Seven quantum particles joined as a network of 15 bonds: bounds from springs

Seven distinguishable particles of mass 1, except that number 7 has mass 4, move in the three-dimensional continuum at zero total momentum. They are bonded along 14, 15, 16, 24, 25, 26, 34, 35, 36, 45, 46, 47, 56, 57, 67, and H = Σpᵢ²/2mᵢ + Σ_bonds v(r), with ħ = 1. Bound the ground-state energy E for v = −1/r and v = r^(3/2).

Bounds are rounded outwards (lower ones down, upper ones up), and the constants in their formulas in the safe direction. Percentages come from the printed numbers.

If the kinetic energy is at least Σap², with each p conjugate to its bond, then E is at least the sum of the lowest levels e(a) of ap² + v. The naive split divides each particle's 1/2m equally among its bonds. Any springs kr²/2 on the bonds give a split that wastes nothing: if their ground state has ⟨r²⟩ = (3/2)D on a bond, then a = kD²/2 and p = Σₗ⟨rₗ·r⟩pₗ/⟨r²⟩ (optimized Hall–Post). In the tables D, a and e are rounded down in turn, and sums count each bond of a row. For k = 1 the normal modes' z = ω² solve (z − 3)²(z − 7)²(4z² − 31z + 30) = 0, and are 1.13, 3, 3, 6.62, 7, 7, so Σω = ΣD ≈ 12.39.
bonds | naive a | D | a
14, 15, 16, 24, 25, 26, 34, 35, 36 | 1/6 + 1/12 = 1/4 | 0.903848 | 0.408470
45, 46, 56 | 1/12 + 1/12 = 1/6 | 0.755928 | 0.285713
47, 57, 67 | 1/12 + 1/24 = 1/8 | 0.663368 | 0.220028

For v = −1/r, scaling gives e(a) = −0.25/a. The best springs obey k ∝ 1/D^(3/2), solved by iteration (0.06 s) and rounded.
bond | naive e | e at k = 1 | tuned k | D | a | e
14 (×9) | −1.0000 | −0.6121 | 0.42 | 1.3228 | 0.3674 | −0.6805
45 (×3) | −1.5000 | −0.8751 | 0.67 | 0.9678 | 0.3137 | −0.7970
47 (×3) | −2.0000 | −1.1363 | 1 | 0.7427 | 0.2758 | −0.9065
Summing over bonds gives E ≥ −19.5000 (naive), −11.5431 (k = 1) and −11.2350 (tuned k). Parabolas α + 0.526 kr²/2 that touch v lie above it, so envelope theory gives Σα + (3/2)Σω ≤ −14.9721 + 13.7613 × √0.526, and E ≤ −4.9915. A Gaussian with variances sD has ⟨H⟩ ≤ 3.4404/s − 11.453/√s, so E ≤ −9.5316 at s = 0.361. Write it as exp(−ρ²/4s). Any function of this hyperradius ρ sees at most −0.76454∇² − 46.532/ρ in 18 dimensions, the operator that reproduces those terms, so E ≤ −9.7995.
Thus −11.2350 ≤ E ≤ −9.7995. Relative to the best upper bound, the three splits fall short by 99%, 18% and 15%, and the envelope misses by 49%. Tuning the springs closes 18% of the gap left at k = 1.

For v = r^(3/2), scaling gives e(a) ≥ 2.70809 a^(3/7). The best springs obey k ∝ 1/D^(1/4), solved by iteration (0.06 s) and rounded.
bond | naive e | e at k = 1 | tuned k | D | a | e
14 (×9) | 1.494 | 1.84508 | 0.92 | 0.938033 | 0.404756 | 1.83788
45 (×3) | 1.256 | 1.58303 | 0.96 | 0.776150 | 0.289156 | 1.59118
47 (×3) | 1.110 | 1.41536 | 1 | 0.670975 | 0.225103 | 1.42926
Summing over bonds gives E ≥ 20.544 (naive), 25.60089 (k = 1) and 25.60224 (tuned k). Parabolas α + 1.59 kr²/2 that touch v lie above it, so envelope theory gives Σα + (3/2)Σω ≤ 3.768 + 18.023 × √1.59, and E ≤ 26.495. A Gaussian with variances sD has ⟨H⟩ ≤ 4.50569/s + 28.5603 s^(3/4), so E ≤ 25.624 at s = 0.41. Functions of its hyperradius see at most −1.00127∇² + 3.30209 ρ^(3/2) in 18 dimensions, so E ≤ 25.619.
Thus 25.60224 ≤ E ≤ 25.619. Relative to the best upper bound, the three splits fall short by 20%, 0.071% and 0.065%, and the envelope misses by 3.4%. Tuning the springs closes 7% of the gap left at k = 1.